Anticommuting sets for a compass model on an infinite decorated chain of three sites per cell

Each site has a spin ½ with Pauli matrices X, Y, Z, and a string is a product of these. H is the sum of h over all shifts of the site numbers by multiples of 3. Enclose the ground-state energy per cell, e₀, for
  (a) h = 3Z₁Z₃ + 4X₁X₄ + 2Y₁Y₅ + 3X₂X₃ + 3X₂X₆
  (b) h = −4Z₁Z₃ − 4X₁X₄ − Y₁Y₅ − X₂X₃ − X₂X₆
  (c) h = 2Z₁Z₃ + X₁X₄ + Y₁Y₅ + 2X₂X₃ + X₂X₆

Bounds are rounded outwards (lower ones down, upper ones up). Percentages come from the rounded numbers as printed.

(a) Giving each term its own lowest eigenvalue, e₀ ≥ −15. After averaging the state over shifts, a string and its shifts have the same mean. These terms anticommute:
  Z₁Z₃ with X₁X₄, Y₁Y₅, X₂X₃
  X₁X₄ with Y₁Y₅, Z₄Z₆, Y₄Y₈
  Y₁Y₅ with X₅X₆, X₅X₉
  X₂X₆ with Z₄Z₆
A sum Σ aP of mutually anticommuting strings squares to Σ a², so it is at least −√(Σ a²). Splitting the terms into such groups,
  3Z₁Z₃ + 4X₁X₄ + 2Y₁Y₅ ≥ −√(9 + 16 + 4) = −√29
  3X₂X₃ + 3X₂X₆ ≥ −6 (term by term)
and e₀ ≥ −6 − √29 ≥ −11.3852.

Putting a = ⟨P⟩ gives Σ⟨P⟩² ≤ 1 on any such set. These inequalities can be added with weights, even where the sets overlap. The weighted sets
  2 × {Z₁Z₃, X₂X₃}
  3 × {Z₁Z₃, X₁X₄, Y₁Y₅}
  1 × {X₂X₆, Z₄Z₆}
  1 × {Y₁Y₅, X₅X₉}
add up to 6⟨Z₁Z₃⟩² + 3⟨X₁X₄⟩² + 4⟨Y₁Y₅⟩² + 2⟨X₂X₃⟩² + 2⟨X₂X₆⟩² ≤ 7. By Cauchy–Schwarz, with each squared coupling divided by its coefficient in that sum,
  ⟨h⟩² ≤ 7·(9/6 + 16/3 + 4/4 + 9/2 + 9/2) = 707/6,
so e₀ ≥ −10.8552.

For an upper bound, take these blocks side by side (unnormalized, with Z = 1 on ↑), repeated every six sites:
  4|↑↑↑⟩ + 4|↑↑↓⟩ − 5|↑↓↑⟩ − 5|↑↓↓⟩ − 5|↓↑↑⟩ − 5|↓↑↓⟩ + 4|↓↓↑⟩ + 4|↓↓↓⟩ on sites 4, 6 and 7, with ⟨X₄⟩ = ⟨X₆⟩ = ⟨X₄X₇⟩ = −40/41, ⟨Y₄⟩ = ⟨Y₇⟩ = ⟨Z₇⟩ = 0, ⟨X₇⟩ = 1, ⟨Z₄Z₆⟩ = −9/41
  |↑↑↑⟩ − |↑↑↓⟩ + |↑↓↑⟩ − |↑↓↓⟩ + |↓↑↑⟩ − |↓↑↓⟩ + |↓↓↑⟩ − |↓↓↓⟩ on sites 5, 8 and 9, with ⟨X₅⟩ = ⟨X₈⟩ = 1, ⟨Y₅⟩ = ⟨Y₈⟩ = ⟨Z₉⟩ = 0, ⟨X₅X₉⟩ = ⟨X₈X₉⟩ = −1
A term's mean is the product of its parts' means in the blocks. The terms of h and of its shift by 3 give e₀ ≤ [4·(−40/41) + 3·(−1) + 3·(−40/41) + 3·(−9/41) + 4·(−40/41) + 3·(−40/41) + 3·(−1)]/2 = −833/82 ≤ −10.1585.

Hence −10.8552 ≤ e₀ ≤ −10.1585, a gap of 6.9% of the trial energy's depth below the spectrum's mean (at 0). A ring of 12 sites gives −10.466 (uncertified).

(b) Term by term, e₀ ≥ −11. Grouping the terms,
  −4Z₁Z₃ − 4X₁X₄ − Y₁Y₅ ≥ −√(16 + 16 + 1) = −√33
  −X₂X₃ − X₂X₆ ≥ −2 (term by term)
and e₀ ≥ −2 − √33 ≥ −7.7446.

The weighted sets
  1 × {Z₁Z₃, X₂X₃}
  4 × {Z₁Z₃, X₁X₄, Y₁Y₅}
  1 × {X₂X₆, Z₄Z₆}
add up to 6⟨Z₁Z₃⟩² + 4⟨X₁X₄⟩² + 4⟨Y₁Y₅⟩² + ⟨X₂X₃⟩² + ⟨X₂X₆⟩² ≤ 6. By Cauchy–Schwarz,
  ⟨h⟩² ≤ 6·(16/6 + 16/4 + 1/4 + 1 + 1) = 107/2,
so e₀ ≥ −√214/2 ≥ −7.3144.

For an upper bound, take these blocks side by side, repeated every three sites:
  3|↑↑⟩ + 2|↑↓⟩ − 2|↓↑⟩ − 3|↓↓⟩ on sites 1 and 3, with ⟨X₁⟩ = −12/13, ⟨Y₁⟩ = 0, ⟨X₃⟩ = 12/13, ⟨Z₁Z₃⟩ = 5/13
  |↑⟩ + |↓⟩ on site 2, with ⟨X₂⟩ = 1, ⟨Y₂⟩ = 0
This gives ⟨h⟩ = −4·(5/13) − 4·(−12/13)·(−12/13) − 12/13 − 12/13 = −1148/169 ≤ −6.7928.

Hence −7.3144 ≤ e₀ ≤ −6.7928, a gap of 7.7% of the trial energy's depth below the spectrum's mean (at 0). A ring of 12 sites gives −6.864.

(c) Term by term, e₀ ≥ −7. Grouping the terms,
  2X₂X₃ + 2Z₁Z₃ ≥ −√(4 + 4) = −2√2
  Y₁Y₅ + X₅X₉ ≥ −√(1 + 1) = −√2
  X₁X₄ ≥ −1
and e₀ ≥ −1 − 3√2 ≥ −5.2427.

The weighted sets
  8 × {Z₁Z₃, X₂X₃}
  5 × {Z₁Z₃, X₁X₄, Y₁Y₅}
  2 × {X₂X₆, Z₄Z₆}
  2 × {Y₁Y₅, X₅X₉}
add up to 15⟨Z₁Z₃⟩² + 5⟨X₁X₄⟩² + 7⟨Y₁Y₅⟩² + 8⟨X₂X₃⟩² + 4⟨X₂X₆⟩² ≤ 17. By Cauchy–Schwarz,
  ⟨h⟩² ≤ 17·(4/15 + 1/5 + 1/7 + 4/8 + 1/4) = 9707/420,
so e₀ ≥ −4.8075.

For an upper bound, take these blocks side by side, repeated every six sites:
  2|↑↑⟩ + 3|↑↓⟩ + 3|↓↑⟩ + 2|↓↓⟩ on sites 1 and 3, with ⟨X₁⟩ = ⟨X₃⟩ = 12/13, ⟨Y₁⟩ = 0, ⟨Z₁Z₃⟩ = −5/13
  |↑⟩ − |↓⟩ on site 2, with ⟨X₂⟩ = −1, ⟨Y₂⟩ = 0
  2|↑↑⟩ + 3|↑↓⟩ − 3|↓↑⟩ − 2|↓↓⟩ on sites 4 and 6, with ⟨X₄⟩ = −12/13, ⟨Y₄⟩ = 0, ⟨X₆⟩ = 12/13, ⟨Z₄Z₆⟩ = −5/13
  |↑⟩ − |↓⟩ on site 5, with ⟨X₅⟩ = −1, ⟨Y₅⟩ = 0
The terms of h and of its shift by 3 give e₀ ≤ [2·(−5/13) + (12/13)·(−12/13) + 2·(−1)·(12/13) + (−1)·(12/13) + 2·(−5/13) + (−12/13)·(12/13) + 2·(−1)·(12/13) + (−1)·(12/13)]/2 = −742/169 ≤ −4.3905.

Hence −4.8075 ≤ e₀ ≤ −4.3905, a gap of 9.5% of the trial energy's depth below the spectrum's mean (at 0). A ring of 12 sites gives −4.499.